Seven impenetrable particles of unequal masses

Point particles of masses 1, 6, 1, 3, 3, 6 and 6 keep that order in a hard box of length 1. H = −Σ(1/mᵢ)∂ᵢ², and ψ vanishes at every contact, so this is a billiard in a 7-simplex. Bound its ground energy E, in units of π².

Bounds are rounded outwards (lower ones down, upper ones up). Percentages come from the printed bounds.

Equal masses m are free fermions with E = 140/m, and adding mass lowers E, so 70/3 ≤ E ≤ 140.

Let s₀, …, s₇ be the gaps. Their product φ is positive, and its local energy Hφ/φ, whose minimum is a lower bound (Barta), is 2/(s₀s₁) + 1/(3s₁s₂) + 2/(s₂s₃) + 2/(3s₃s₄) + 2/(3s₄s₅) + 1/(3s₅s₆) + 1/(3s₆s₇). Apply AM–GM with the weights (8, 1, 7, 3, 4, 2, 4)/29. The resulting monomial is least at s = (8, 9, 8, 10, 7, 6, 6, 4)/58, so π²E ≥ 8×29³/(4⁴·6¹³·7¹⁴·8²⁴·9¹²·10¹⁰·12⁶·24⁴)^(1/29), or E ≥ 35.92.

Dropping the kinetic energy of every (k + 1)-th particle turns it into a wall that may stand anywhere. A block between walls costs e/length², and by Hölder the blocks together cost at least (Σ∛e)³. Unequal blocks are triangles and tetrahedra, certified by finite elements. Their e and all cube roots are rounded down.

k | frozen particles | blocks' masses and e | cost
1 | 1, 3, 5, 7 | (6) 1/6; (3) 1/3; (6) 1/6 | (0.550 + 0.693 + 0.550)³ ≥ 5.764
1 | 2, 4, 6 | (1) 1; (1) 1; (3) 1/3; (6) 1/6 | (1 + 1 + 0.693 + 0.550)³ ≥ 34.10
2 | 1, 4, 7 | (6, 1) 2.475; (3, 6) 1.214 | (1.352 + 1.066)³ ≥ 14.13
2 | 2, 5 | (1) 1; (1, 3) 3.111; (6, 6) 5/6 | (1 + 1.459 + 0.941)³ ≥ 39.30
2 | 3, 6 | (1, 6) 2.475; (3, 3) 5/3; (6) 1/6 | (1.352 + 1.185 + 0.550)³ ≥ 29.41
3 | 1, 5 | (6, 1, 3) 5.925; (6, 6) 5/6 | (1.809 + 0.941)³ ≥ 20.79
3 | 2, 6 | (1) 1; (1, 3, 3) 7.330; (6) 1/6 | (1 + 1.942 + 0.550)³ ≥ 42.58
3 | 3, 7 | (1, 6) 2.475; (3, 3, 6) 3.752 | (1.352 + 1.553)³ ≥ 24.51
3 | 4 | (1, 6, 1) 9.806; (3, 6, 6) 3.054 | (2.140 + 1.450)³ ≥ 46.26

Each particle moves in k of its k + 1 rows, so E ≥ 5.764 + 34.10 ≥ 39.86, E ≥ (14.13 + 39.30 + 29.41)/2 ≥ 41.42 and E ≥ (20.79 + 42.58 + 24.51 + 46.26)/3 ≥ 44.71. From above, try Πsᵃ, with a power a for each gap.

gap | adjacent Σ1/m | a | Σ(1/m)/(2a − 1) | mean s
s₀ | 1 | 7/4 | 2/5 | 4.5/32 = 0.141
s₁ | 1 + 1/6 = 7/6 | 7/4 | 7/15 | 4.5/32 = 0.141
s₂ | 1/6 + 1 = 7/6 | 7/4 | 7/15 | 4.5/32 = 0.141
s₃ | 1 + 1/3 = 4/3 | 7/4 | 8/15 | 4.5/32 = 0.141
s₄ | 1/3 + 1/3 = 2/3 | 3/2 | 1/3 | 4/32 = 0.125
s₅ | 1/3 + 1/6 = 1/2 | 5/4 | 1/3 | 3.5/32 = 0.109
s₆ | 1/6 + 1/6 = 1/3 | 5/4 | 2/9 | 3.5/32 = 0.109
s₇ | 1/6 | 1 | 1/6 | 3/32 = 0.094

With Σ(2a + 1) = 32 and the fourth column's sum, Dirichlet's integral gives π²E ≤ 31×30×(263/90)/4. A polynomial factor improves on it:

degree | terms | E ≤ | excess over 46.26 | time
0 | 1 | 68.84 | 49% | 7 ms
1 | 8 | 67.17 | 45% | 8 ms
2 | 36 | 61.82 | 34% | 8 ms
3 | 120 | 59.99 | 30% | 30 ms

So 46.26 ≤ E ≤ 59.99, where the lower bound is the cost of freezing particle 4, since each row is a bound by itself. The last trial state has the mean gaps (0.138, 0.145, 0.149, 0.154, 0.124, 0.111, 0.099, 0.080).